The vorticity at which a superconducting ring nucleates in a non-uniform field

The linearized Ginzburg–Landau operator H = (−i∇ − A)² acts on the continuum ring 1/3 < r < 1, with ∂ψ/∂r = 0 at r = 1/3 and ∂ψ/∂r = −2ψ at r = 1. The field is B = 4 − 4r², in the hole too, plus a line of 0.5 flux quanta at the centre, so A_φ = 0.5/r + 2r − r³. Which angular factor e^(imφ) has the lowest level E, and what is E?

Bounds are rounded outwards (lower ones down, upper ones up). Gaps come from the printed numbers.

The enclosed flux is Φ = 0.5 + 2r² − r⁴ quanta, and sector m has the potential (m − Φ)²/r². Since 115/162 ≤ Φ ≤ 1.5, any m < 0 or m > 2 has a higher potential everywhere than the nearer of those two, and can't be lowest. Put r = 1/3 + (2/3)x and call the radial function f(x). For f > 0 obeying the boundary conditions, a sector's lowest level lies within the range of Hf/f (Barta). When its numerator and denominator are expanded in x^j(1 − x)^(n − j), with n the larger degree, Hf/f is a weighted mean of the ratios of their coefficients. Numerical solutions suggest separating the sectors at 4.8.

m = 1: Hf = [−(6561 + 26244x + 26244x²)f″ − (13122 + 26244x)f′ + (2209 − 12032x + 7360x² + 30592x³ − 4160x⁴ − 20480x⁵ − 2048x⁶ + 4096x⁷ + 1024x⁸)f]/(2916 + 11664x + 11664x²), with f′(1) = −(4/3)f(1) and f′(0) = 0.
  f = 6 − 5x² + 2x³, f′ = −10x + 6x²,
  Hf/f = (78864 + 242736x + 164335x² − 224262x³ − 85824x⁴ − 261120x⁵ + 69696x⁶ + 118656x⁷ − 24576x⁸ − 24576x⁹ + 3072x¹⁰ + 2048x¹¹)/(17496 + 69984x + 55404x² − 52488x³ − 34992x⁴ + 23328x⁵).
The ratios are 78864/17496 ≈ 4.51, 1110240/262440 ≈ 4.23, 6929215/1717524 ≈ 4.03, 25190433/6482268 ≈ 3.89, 59189580/15711408 ≈ 3.77, 94072644/25742448 ≈ 3.65, 102452850/29165832 ≈ 3.51, 75554046/22902264 ≈ 3.30, 36307116/12241368 ≈ 2.97, 10488852/4251528 ≈ 2.47, 1515591/866052 ≈ 1.75, 59049/78732 ≈ 0.75, all below 4.8.

m = 0: Hf = [−(6561 + 26244x + 26244x²)f″ − (13122 + 26244x)f′ + (13225 + 29440x + 38464x² + 9856x³ − 14528x⁴ − 20480x⁵ − 2048x⁶ + 4096x⁷ + 1024x⁸)f]/(2916 + 11664x + 11664x²).
  f = 5 − 2x², f′ = −4x,
  Hf/f = (92369 + 304664x + 375822x² − 9600x³ − 149568x⁴ − 122112x⁵ + 18816x⁶ + 61440x⁷ + 9216x⁸ − 8192x⁹ − 2048x¹⁰)/(14580 + 58320x + 52488x² − 23328x³ − 23328x⁴).
The ratios are 92369/14580 ≈ 6.34, 1228354/204120 ≈ 6.02, 7274403/1233468 ≈ 5.90, 25049160/4245696 ≈ 5.90, 55295514/9243720 ≈ 5.98, 81489564/13331952 ≈ 6.11, 80921430/12917880 ≈ 6.26, 53310312/8304768 ≈ 6.42, 22287717/3385476 ≈ 6.58, 5366898/787320 ≈ 6.82, 570807/78732 ≈ 7.25, all above 4.8.

m = 2: Hf = [−(6561 + 26244x + 26244x²)f″ − (13122 + 26244x)f′ + (43681 − 53504x − 23744x² + 51328x³ + 6208x⁴ − 20480x⁵ − 2048x⁶ + 4096x⁷ + 1024x⁸)f]/(2916 + 11664x + 11664x²).
  f = 4 + 6x² − 14x³ + 9x⁴ − 2x⁵, f′ = 12x − 42x² + 36x³ − 10x⁴,
  Hf/f = (95992 − 135284x + 1584286x² − 464806x³ − 1573603x⁴ + 1301766x⁵ − 796224x⁶ + 316032x⁷ + 231744x⁸ − 143488x⁹ − 28672x¹⁰ + 26624x¹¹ + 1024x¹² − 2048x¹³)/(11664 + 46656x + 64152x² + 29160x³ − 67068x⁴ − 64152x⁵ + 81648x⁶ − 23328x⁷).
The ratios are 95992/11664 ≈ 8.23, 1112612/198288 ≈ 5.61, 7448254/1533816 ≈ 4.86, 35487308/7150032 ≈ 4.96, 119785867/22356972 ≈ 5.36, 284206383/49335804 ≈ 5.76, 477583200/78790320 ≈ 6.06, 573059988/92005632 ≈ 6.23, 491237946/78481224 ≈ 6.26, 297611334/48294792 ≈ 6.16, 124205562/20849400 ≈ 5.96, 33994728/5983632 ≈ 5.68, 5530923/1023516 ≈ 5.40, 413343/78732 ≈ 5.25, all above 4.8.

So the ground state has m = 1. Polynomials fitted to flatten Hf/f about the numerical energies, checked exactly, for it and for m = 2, which lies about 2.55 higher:
degree | E ≥ | E ≤ | m = 2 level ≥ | ≤ | E's gap/splitting | seconds
3 | 3.15 | 3.52 | 3.6 | 13.0 | 0.15 | 0.01
4 | 3.14 | 3.46 | 4.1 | 7.9 | 0.13 | 0.02
6 | 3.256 | 3.287 | 5.55 | 6.13 | 0.012 | 0.02
8 | 3.2685 | 3.2726 | 5.780 | 5.860 | 0.0016 | 0.03
11 | 3.27039 | 3.27053 | 5.8173 | 5.8204 | 5.5e-5 | 0.04
15 | 3.2704575 | 3.2704588 | 5.818808 | 5.818841 | 5.1e-7 | 0.07

The candidate sectors' lowest levels are about 6.323 (m = 0), 3.270 (m = 1) and 5.819 (m = 2).

The lowest sector as B is scaled, with the flux line fixed:
factor | m | lower | upper
0.3 | 1 | 3.4701 | 3.4702
0.55 | 1 | 3.2922 | 3.2923
0.85 | 1 | 3.2353 | 3.2354
1 | 1 | 3.2704 | 3.2705
1.1 | 1 | 3.3173 | 3.3174
So E is lower at factor 0.55 than at 0.3, although the field is stronger.